A random-field ferromagnet on the square-kagome lattice, repeating every 24 sites

The infinite square-kagome lattice has sites (−1,−1), (1,−1), (−1,1), (1,1) of type A and (3,0), (0,3) of type B, repeated with periods (6,0) and (0,6), with metric R² = x² + y². Spins σ = ±1 have H = −Σ J σσ′ − Σ η σ, with bonds on the pairs at R² = 4 and those at 5. The couplings have periods (12,0) and (0,12). A cell's sites are a (−1,−1), b (1,−1), c (5,−1), d (7,−1), e (3,0), f (9,0), g (−1,1), h (1,1), i (5,1), j (7,1), k (0,3), l (6,3), m (−1,5), n (1,5), o (5,5), p (7,5), q (3,6), r (9,6), s (−1,7), t (1,7), u (5,7), v (7,7), w (0,9), x (6,9). Two letters name a bond, which may cross into the next cell. Unless listed, J = 1 and η = 0.

Sample 1: η = −1 on k, l, m, o, s, w; η = 1 on c, d, g, u, v; η = 2 on a, h; η = 3 on p; η = −4 on i, r; η = 4 on e, f.
Sample 2: η = −1 on g, s; η = −2 on u; η = 2 on r, v; η = −3 on b, l, t; η = 3 on i, j; η = 4 on a, h, p.
Sample 3: η = 1 on g, l, p; η = −2 on e, u, x; η = 2 on a, b, d, f, t; η = −3 on i, s; η = 3 on c, h, j, r; η = −4 on n, q, w.
Sample 4: η = −1 on m, v; η = 1 on k; η = −2 on a, j, u; η = 2 on h, p; η = −3 on d, t; η = −4 on i, r, w; η = 4 on e, o, q.

Bound each sample's ground-state energy per cell, E₀, over all configurations of the infinite lattice.

Per cell, E = −S + 2W, where S is the sum of the strengths |J| and |η|, and W is that sum over the broken (positive) terms. A path of bonds between opposite fields, written [a…b], must break a bond or an end's field. If such paths are weighted so that those through each term add to at most its strength, their total weight is at most W. Those tried here repeat no letter and have at most 6 terms.

Sample 1 has S = 82. Its shortest candidates have 3 terms ([aw], [ci], [ei], [gk], [hk], [lp], [op], [ou], [pr], [rv]), and the best weights give W ≥ 8. Breaking aw, ci, ei, lp, pr, rv, k, o in every cell (a single letter is a field) would pay for these, but gives [abw] no break. Allowing up to 4, 5, 6 terms (48, 162, 472 candidates) gives 12, 13, 14.
The certificate puts weight 1 on [aw], [ci], [ei], [gk], [pr], [rv], [fji], [ilp], [dxuo], [fdjl], [hkmr], [stqu], [abwsr], [mnqop]. So E₀ ≥ −82 + 2·14 = −54.
Setting σ = +1 on the whole cell breaks i, k, l, m, o, r, s, w, so W = 14 and E₀ = −54. The shortest paths proved 57% of W. A ground state can break terms with spare strength only at zero density, and here these are af, ag, be, bh, cd, ce, cx, eh, fg, gh, kn, lo, ms, nt, pv, tw, uv, vx, e, f, h.

Sample 2 has S = 83. Its shortest candidates have 3 terms ([ab], [ag], [bh], [gh], [il], [jl], [lp], [rs], [uv]), and the best weights give W ≥ 8. Breaking ab, bh, il, jl, lp, rs, uv, g in every cell would pay for these, but gives [awt] no break. Allowing up to 4, 5 terms (30, 82 candidates) gives 12, 13.
The certificate puts weight 1 on [ag], [ab], [bh], [il], [jl], [lp], [rs], [uv], [awt], [bei], [uxv], [poqt], [rmnt]. So E₀ ≥ −83 + 2·13 = −57.
Setting σ = +1 on the whole cell breaks b, g, l, s, t, u, so W = 13 and E₀ = −57. The shortest paths proved 62% of W.

Sample 3 has S = 97. Its shortest candidates have 3 terms ([aw], [be], [bw], [ce], [ci], [cx], [dx], [eh], [ij], [il], [nt], [qt], [rs], [st], [tw]), and the best weights give W ≥ 12. Breaking aw, bw, ci, cx, dx, ij, il, rs, e, t in every cell would pay for these, but gives [bei] no break. Allowing up to 4, 5 terms (64, 201 candidates) gives 17, 19.
The certificate puts weight 1 on [aw], [bw], [be], [ci], [cx], [eh], [ij], [nt], [qt], [rs], [cei], [gkn], [pvu], [rvx], [rms], [dxuq], [hkmn], [jlou], [lpoq]. So E₀ ≥ −97 + 2·19 = −59.
Setting σ = +1 only on a, b, c, d, f, g, h, j breaks aw, be, bw, ce, ci, cx, dx, eh, gk, hk, ij, jl, l, p, r, t, so W = 19 and E₀ = −59. The shortest paths proved 63% of W.

Sample 4 has S = 91. Its shortest candidates have 3 terms ([ei], [km], [ou], [pr], [pv], [qt], [qu]), and the best weights give W ≥ 7. Breaking ei, km, ou, pr, pv, qt, qu in every cell would pay for these, but gives [agh] no break. Allowing up to 4, 5 terms (40, 141 candidates) gives 14, 15.
The certificate puts weight 1 on [ei], [ou], [pv], [qt], [qu], [abe], [eci], [hbw], [ilp], [jlo], [kmr], [mnq], [opr], [aghe], [hknt]. So E₀ ≥ −91 + 2·15 = −61.
Setting σ = +1 only on e, o, q breaks be, ce, eh, ei, lo, nq, op, ou, qt, qu, h, k, p, so W = 15 and E₀ = −61. The shortest paths proved 47% of W.

All this took 0.2 s, with the cell's paths already listed.